Two fermions and an impurity in a one-dimensional trap

Two identical fermions A of mass 1 and an atom B of mass 4 move on a continuous line, each in a harmonic trap with ħ = ω = 1. Pairs repel by gδ(x − x′), with g(AB) = 2. E is the third level of odd parity of the internal motion, without the centre of mass's ½.

Bounds are rounded outwards (lower ones down, upper ones up). Gaps come from the printed numbers.

In mass-scaled coordinates this is a plane oscillator, where a pair of reduced mass μ makes a δ line of strength γ = g√μ: 2√(4/5) = 1.7889 for AB. Each ordering fills a wedge of angle φ, with cos²φ = (1/2) × (4/5)/1² = 2/5 (50.768°) for AAB and cos²φ = (4/5) × (4/5)/4² = 1/25 (78.463°) for ABA. Free levels are 2, 4, 4, 6, 6, 6, 8, 8, …, and hard cores on all three pairs give 3 + 180°/78.463° in ABA, so 4 ≤ E ≤ 5.295.

In the free states with (2, 1) and (0, 3) quanta along and across AA, √π V = 2 × 1.7889 × [[3/10, 0.2078], [0.2078, 9/25]] ≈ [[1.073, 0.743], [0.743, 1.288]], with eigenvalues 0.430 and 1.931, so first order estimates 4 + 1.931/√π = 5.089.

Weinstein weakens each line by letting it act on only n Hermite modes. With G their free resolvent, each negative eigenvalue of 1/γ + G(ε) is a level lifted above ε. Take ε = 4.28 and the mode x exp(−x²/2), which leaves 2.78 for the motion across. On one line G = Γ(−1.14)/2Γ(−0.64) = −0.8945. Between lines whose directions differ by θ, √π G = Σⱼ C(2j, j) 4⁻ʲ cos²ʲ⁻¹θ (cos²θ − 2j sin²θ)/(2j + 2 − ε):
AB and the other AB, θ = 180° − 78.463°: −√(1/25) × [−1/2.28 + (47/50)/0.28 − (57/1000)/1.72 − 0.00286/3.72 − 0.000134/5.72 + …], so the whole series gives G = −0.3255.
On the normalized difference of the AB modes, 1/γ + G = 0.5590 − 0.8945 + 0.3255 ≈ −0.010. Of three free levels under 4.28, two can stay, so E ≥ 4.28. At 4.33, 0.097 lifts zero of three, too few.

Rayleigh–Ritz with polynomials in each wedge's polar coordinates gives upper bounds. Gaps are relative to the shift from 4, about 0.642.
n | trial functions | lower | upper | gap | time
1 | hard cores | 4.28 | 5.30 | 159% | 40 ms
2 | hard cores | 4.63 | 5.30 | 104% | 40 ms
4 | 40 | 4.64140 | 4.64160 | 0.031% | 50 ms
8 | 84 | 4.641528 | 4.641549 | 0.0033% | 60 ms
16 | 180 | 4.6415453 | 4.6415486 | 0.00051% | 90 ms
32 | 288 | 4.64154800 | 4.64154854 | 8.4×10⁻⁵% | 0.17 s
So 4.64154800 ≤ E ≤ 4.64154854.

The same methods enclose the other low levels of this symmetry.
level | free | bounds (lower at n = 8) | all cores hard
lowest | 2 | [2.704837, 2.704845] | 1 + 180°/78.463° ≈ 3.294 in ABA
second | 4 | [4.197019, 4.197021] | 1 + 180°/50.768° ≈ 4.546 in AAB
fourth | 6 | [6.171667, 6.171672] | 3 + 180°/50.768° ≈ 6.546 in AAB
fifth | 6 | [6.588662, 6.588702] | 5 + 180°/78.463° ≈ 7.294 in ABA
sixth | 6 | [6.762184, 6.762186] | 1 + 540°/78.463° ≈ 7.882 in ABA

Scaling all couplings:
g(AB) | lower at n = 16 | upper
0.2 | 4.1023892 | 4.1023893
1 | 4.4075247 | 4.4075255
4 | 4.8848879 | 4.8848968
20 | 5.201965 | 5.201990